Ground-state conditions on ⟨X⟩ for the transverse-field Ising ferromagnet on a bond-depleted simple cubic lattice, J = (−1, −1), h = 1.2

Spins 1/2 with Pauli matrices X, Y, Z sit on an infinite simple cubic lattice with 1/4 of its bonds removed. Its 3D cell has four sites (A, B1 to B3), and B1(0,1,1) is B1 shifted by (0,1,1) cells. Each cell's nine bonds form two symmetry classes:
class 1, J₁ = −1: A–B1, A–B1(0,1,1), A–B2, A–B2(−1,−1,0), A–B3(−1,0,0), A–B3(0,0,1) (making separate nets)
class 2, J₂ = −1: B1–B2(0,−1,0), B1–B3, B2–B3 (making chains)
H = Σ J ZᵢZⱼ − h Σ Xᵢ counts each bond once, with h = 1.2. Bound x(A), the mean of ⟨X⟩ over the A sites, from both sides, for every periodic state that has the least energy per site, e.

Bounds and ranges are rounded outwards (lower ends down, upper ends up). Widths and percentages come from the printed numbers.

Let z₁, z₂ be the means of ⟨ZZ⟩ over each class and x(A), x(B) those of ⟨X⟩ over each letter's sites. Then e = −1.5 z₁ − 0.75 z₂ − 0.3 x(A) − 0.9 x(B). A ground state is stationary, ⟨[H, O]⟩ = 0 for any local O. It is also stable, ⟨P†[H, P]⟩ ≥ 0, as no local operator P can lower its energy (Bratteli–Kishimoto–Robinson). Both conditions are linear in the state, so they survive averaging over symmetries.

Call A site 0 and its neighbours B1, B2, B3(−1,0,0), B3(0,0,1), B1(0,1,1), B2(−1,−1,0) sites 1 to 6. Then
  [H, Z₀]/2i = 1.2 Y₀
  [H, Y₀]/2i = −1.2 Z₀ + X₀Z₁ + X₀Z₂ + X₀Z₃ + X₀Z₄ + X₀Z₅ + X₀Z₆
For P = aZ₀ + ibY₀, stability reads a²(1.2 x(A)) + 2ab(1.2) + b²(1.2 x(A) + 6z₁) ≥ 0 for all real a and b. So x(A) > 0 and, since |⟨ZZ⟩| ≤ 1, the determinant gives 1.2 x(A)² + 6x(A) ≥ 1.2. That alone proves x(A) ≥ 0.192.
Stationarity of Y₀Z₁, with equivalent strings merged, is
  x(A) + 1.2 ⟨Y₀Y₁⟩ − 1.2 z₁ + ⟨X₀Z₁Z₂⟩ + ⟨X₀Z₁Z₃⟩ + 2⟨X₀Z₁Z₄⟩ + ⟨X₀Z₁Z₅⟩ = 0.

Any state bounds e from above. These repeat a unit along the given cell vectors, perhaps with commuting or disjoint gates on top, so that interval arithmetic can evaluate them on the infinite lattice.
optimized unit | repeated by | e ≤
four unentangled spins | (1,0,0) (0,1,0) (0,0,1) | −2.4145
four spins with 9 commuting gates exp(−iθSᶻSᶻ), one a bond, in local axes | (1,0,0) (0,1,0) (0,0,1) | −2.4153
one 16-site cluster | (1,2,2) (1,2,0) (1,0,0) | −2.4151
one 16-site cluster joined by two 4-site, two 3-site and one 2-site gate | (2,1,1) (1,1,−1) (0,1,1) | −2.4153

The matrix ⟨P†Q⟩ over any list of operators is positive semidefinite in every state. A ground state averaged over symmetries keeps its energy, so entries can be equated under translations and 6 point operations, and many vanish or coincide by spin symmetries and time reversal. Optimizing over the remaining entries, or moments, is a semidefinite program, whose dual certificate is verified in interval arithmetic. Lists are centred on A and B1, with 1 included, and reach is the sum of an operator's sites' distances from the centre, in bonds. This positivity uses X, Y, Z to reach 2 (66+54); H's own bond strings to reach 5 (78+62); other Pauli strings on bonds to reach 1 (48+32). Stability uses X, Y, Z to reach 1 (21+15); bond strings to reach 1 (54+36). The equations come from those short products O of two listed operators whose commutator needs no new moment. Each row minimizes and maximizes x(A), and also e where no trial energy is assumed.
row | constraints | moments | equations | x(A) | width, of the possible 2 | e | seconds for x(A)
1 | positivity, and e at most the unentangled state's | 1230 | 0 | 0.155 to 0.278 | 6.2% | ≥ −2.4173 | 3
2 | positivity, and e at most the best trial state's | 1230 | 0 | 0.165 to 0.269 | 5.2% | ≥ −2.4173 | 4
3 | positivity and stationarity, with no trial state | 1230 | 13 | −1.000 to 1.000 | 100% | −2.4172 to 2.4172 | 3
4 | row 3, and stability for P on one site | 1230 | 13 | 0.204 to 0.949 | 37% | −2.4172 to −1.2178 | 4
5 | row 3, and stability for sums of one-site operators | 1230 | 13 | 0.205 to 0.918 | 36% | −2.4172 to −1.3412 | 4
6 | row 5, with bond strings in those sums | 1428 | 46 | 0.207 to 0.866 | 33% | −2.4168 to −1.4538 | 7
7 | row 6 without stationarity | 1428 | 0 | 0.207 to 0.900 | 35% | −2.4169 to −1.4225 | 5
8 | row 6, and e at most the best trial state's | 1428 | 46 | 0.207 to 0.216 | 0.45% | ≥ −2.4168 | 6
9 | row 8 with longer lists | 3445 | 293 | 0.207 to 0.214 | 0.35% | ≥ −2.4162 | 58

Row 9 takes X, Y, Z to reach 3 (180+150) for positivity and X, Y, Z to reach 2 (66+54) for stability. The trial energy alone (row 2) leaves a window of 0.104, stability and stationarity alone (row 6) leave 0.659, and together (row 8) they leave 0.009. With no wavefunction at all, the conditions prove e ≤ −1.4538, which is weaker than even the unentangled state.

The rows' certificates aren't printed. Row 9 gives the best lower bound on e, and a trial state the best upper one. So −2.4162 ≤ e ≤ −2.4153. Quantum Monte Carlo on 864 sites at temperature 1/10 gives an uncertified −2.4153 ± 0.0003.
The result is 0.207 ≤ x(A) ≤ 0.214, from row 9. The unentangled state has 0.205, which is ruled out, and the best trial state has 0.207. Row 8 also bounds other symmetry-averaged means:
mean | proved range
z₁ | 0.929 to 0.934
z₂ | 0.906 to 0.912
x(B) | 0.299 to 0.307
ZZ on A–B3 (2 steps apart) | 0.927 to 0.934
ZZ on A–B1(0,1,0) (2 steps apart) | 0.927 to 0.934
ZZ on A–A(1,0,0) (3 steps apart) | 0.948 to 0.959

At other fields, row 6 needs no trial state to give:
h | x(A) | e | width of e's range, relative to its lower end
0.45 | 0.075 to 0.934 | −2.2733 to −0.7039 | 69%
0.7 | 0.118 to 0.899 | −2.3064 to −0.9603 | 58%
0.95 | 0.161 to 0.876 | −2.3541 to −1.2106 | 49%
1.45 | 0.254 to 0.865 | −2.4947 to −1.6932 | 32%
1.7 | 0.304 to 0.872 | −2.5880 to −1.9308 | 25%
2.2 | 0.413 to 0.896 | −2.8212 to −2.4049 | 15%